Vibrational levels v = 0 to 5 of ²⁰⁵Tl⁷⁹Br

The ¹Σ⁺ state of ²⁰⁵Tl⁷⁹Br, not rotating, is modelled in cm⁻¹ on the whole line by

H = −0.426 d²/dx² + V, V = 21190y² − 700y³ + 1300y⁴ + 800y⁵ + 1200y⁶, y = 1 − e⁻ˣ < 1.

Here x = 1.2(r − 2.66) for a bond length r in Å, and the reduced mass 56.98 u gives the kinetic coefficient K = 0.426. V was fitted to CCSD(T)/def2-TZVPP energies from 2.45 to 3.02 Å (rms error 0.08 cm⁻¹ about its unrounded minimum) and made to keep a single well outside that range; the rounded numbers define H.

Enclose the eigenvalues E₀ < … < E₅. Could a single Morse curve have these 6 levels? All claims are about this model, not about experiment.

Bounds, including derived ones and any figure marked "at least", are rounded outwards (lower ones down, upper ones up). Unless stated otherwise, widths and differences come from the printed numbers.

A lower bound on E₅ from a trial function needs one on E₆ first. The Morse curve M = 21200(y − 0.0004)² − 2 lies under V, since V − M ≈ 1.997 + 16.96y − 10y² − 700y³ + 1300y⁴ + 800y⁵ + 1200y⁶ is never negative for y ≤ 1 (Sturm's theorem). Its levels, 189.9892(v + ½) − 0.426(v + ½)² − 2, are lower bounds by the min–max principle: E₀ ≥ 92.8, E₁ ≥ 282.0, E₂ ≥ 470.3, E₃ ≥ 657.7, E₄ ≥ 844.3, E₅ ≥ 1030.0 and E₆ ≥ 1214.9.

As trial functions take φ_v = exp(−(222.7 − v)x − 223.3e⁻ˣ) L_v^(445.4 − 2v)(446.6e⁻ˣ), with L a Laguerre polynomial. They are the eigenfunctions of a Morse curve close to 21242(y − 0.000448)², and their mean energies ε and variances σ² are rational. Kato's inequalities, ε − σ²/(β − ε) ≤ E_v ≤ ε + σ²/(ε − α) for E_(v−1) ≤ α < ε < β ≤ E_(v+1), pass each level's best bound so far to its neighbour. Going down, the first step is 1032.83729 − 2.8305/(1214.9 − 1032.83729) for E₅. Going up from E₀ ≤ 94.9221, the first step is 284.12413 + 1.006/189.20203 for E₁.

v | ε | σ² | lower | upper
0 | 94.92207 | 0.5002 | 94.9194 | 94.9221
1 | 284.12413 | 1.006 | 284.1187 | 284.1295
2 | 472.51424 | 0.9342 | 472.5092 | 472.5192
3 | 660.09486 | 0.8701 | 660.0901 | 660.0995
4 | 846.86841 | 1.343 | 846.8611 | 846.8756
5 | 1032.83729 | 2.8305 | 1032.8217 | 1032.8526

Lehmann's method uses all functions at once: if (H − λ)(H − 1214.9) is negative on a j-dimensional space, at least j levels lie between λ and 1214.9, and as at most 6 lie below that, E_(6−j) > λ. Take exp(−(217.7 + k)x − 223.3e⁻ˣ) for k = 0, …, N − 1, which span φ₀ to φ₅ at N = 6. With Ritz values from above, the widths, in parts per million of the fundamental (189.2 cm⁻¹), are as follows. The first row is the table above, and the others are taken before rounding. Only the first row's time includes optimizing the exponents.

functions | E₀ | E₁ | E₂ | E₃ | E₄ | E₅ | time
one each | 14 | 57 | 53 | 50 | 77 | 160 | 700 ms
N = 6 | <0.001 | 0.016 | 0.66 | 5.7 | 16 | 72 | 7 ms
N = 10 | <0.001 | <0.001 | <0.001 | <0.001 | <0.001 | 0.13 | 10 ms
N = 14 | <0.001 | <0.001 | <0.001 | <0.001 | <0.001 | <0.001 | 20 ms

For v = 2, ε is provably below E_v (by 0.00069), so the mean alone would have been a false upper bound. The best of these enclosures for ²⁰⁵Tl⁷⁹Br, rounded outwards, are:

v | E_v | E_v − 2E_(v−1) + E_(v−2)
0 | [94.91959, 94.91960] | –
1 | [284.12404, 284.12405] | –
2 | [472.51493, 472.51494] | [−0.81358, −0.81354]
3 | [660.09484, 660.09485] | [−0.81100, −0.81096]
4 | [846.86635, 846.86636] | [−0.80842, −0.80838]
5 | [1032.83194, 1032.83195] | [−0.80594, −0.80590]

A Morse spectrum has equal second differences, so these levels are not one. Extrapolating it from the lowest three gives 10E₂ − 15E₁ + 6E₀ for v = 5. That lies in [1032.80609, 1032.80640], and is too low by at least 0.025 cm⁻¹.

Gaps and ratios use the printed bounds unless stated. Intermediate decimals and uncertified values are each rounded from full precision.